The transverse-field Ising model on a ring of 13 with second-neighbour bonds, at Γ = 2

With Pauli matrices on 13 sites, H = C − Γ Σ Xᵢ and C = Σ J ZᵢZⱼ over 26 bonds:
J = −1 on the path 1–2–…–13, 1–3, 1–12, 1–13, 2–4, 2–13, 3–5, 4–6, 5–7, 6–8, 7–9, 8–10, 9–11, 10–12, 11–13
Bound the lowest energy E₀.

Bounds are rounded outwards (lower ones down, upper ones up), and the values g(b) are rounded down before they are summed. Errors come from the printed bounds.

C is least, −26, in 2 configurations, such as all up. So −26 − 13×2 = −52 ≤ E₀ ≤ −26. Give each site half of its bonds' energy, of size at most ½Σ|J|. Xᵢ anticommutes with that, so E₀ ≥ −13×√(2² + 2²) ≥ −36.770.

No off-diagonal element is positive, so E₀ ≥ min Hψ/ψ over configurations, for any ψ > 0 (Barta). Take ψ = r^(C/2) with r = 0.758. If flipping site i raises C by 2bᵢ, then Hψ/ψ = Σ g(bᵢ) with g(b) = −b/2 − 2×0.758ᵇ, which is at least −2.661 at b = 4, −2.15 at 2, −2 at 0, −2.481 at −2, −4.059 at −4. The worst configuration at each value of C:
C | configurations | down spins of the worst | Hψ/ψ
−26 | 2 | {} | 13g(4) ≥ −34.593
−18 | 26 | {1} | 8g(4) + 4g(2) + g(−4) ≥ −33.947
−14 | 156 | {1,2} | 7g(4) + 2g(2) + 2g(0) + 2g(−2) ≥ −31.889
−10 | 338 | {1,4} | 5g(4) + 4g(2) + 2g(0) + 2g(−4) ≥ −34.023
−6 | 1144 | {1,2,5} | 4g(4) + 3g(2) + 2g(0) + 3g(−2) + g(−4) ≥ −32.596
−2 | 2054 | {1,4,7} | 2g(4) + 4g(2) + 4g(0) + 3g(−4) ≥ −34.099
2 | 2652 | {1,4,5,8} | g(4) + 4g(2) + 2g(0) + 4g(−2) + 2g(−4) ≥ −33.303
6 | 1612 | {1,4,7,10} | 2g(2) + 7g(0) + 4g(−4) ≥ −34.536
10 | 208 | {1,2,5,8,11} | 6g(0) + 4g(−2) + 3g(−4) ≥ −34.101
So Barta's bound is E₀ ≥ −34.593.

The eigenvector certifies −32.70513 ≤ E₀ ≤ −32.70512. It has mean X ≈ 0.54, and weight ≈ 0.38 on the 2 minima of C. Optimized Barta and Rayleigh bounds, with sizes counted after symmetry, and errors from that upper end relative to the 6.70512 that it gains below −26:
  log ψ ∝ C (1 parameter): −34.570 (28%) and −31.797 (14%)
  a weight per bond (2 parameters): −34.530 (27%) and −31.838 (13%)
  + ZᵢZⱼ at distance 2 (4 parameters): −33.728 (15%) and −32.473 (3.5%)
  + all ZᵢZⱼ (6 parameters): −33.530 (12%) and −32.560 (2.2%)
  + any function of each bᵢ (8 parameters): −33.029 (4.8%) and −32.644 (0.91%)
Minimizing ⟨H⟩ subject only to ⟨O†O⟩ ≥ 0 needs no enumeration. It gives −33.422 (11%; 19 moments) with O spanned by 1 and single Paulis, −33.422 (11%; 45 moments) with bond ZZ too and −32.811 (1.6%; 317 moments, 0.7 s) with all bond strings.

The two simple lower bounds at other fields, each retuned:
Γ | anticommutation ≥ | r | Barta ≥ | E₀ ≤
0.25 | −26.21 | 0.43 | −26.12 | −26.10
1 | −29.07 | 0.6251 | −27.99 | −27.63
3 | −46.88 | 0.8296 | −44.48 | −42.15
10 | −132.58 | 0.9489 | −131.43 | −130.70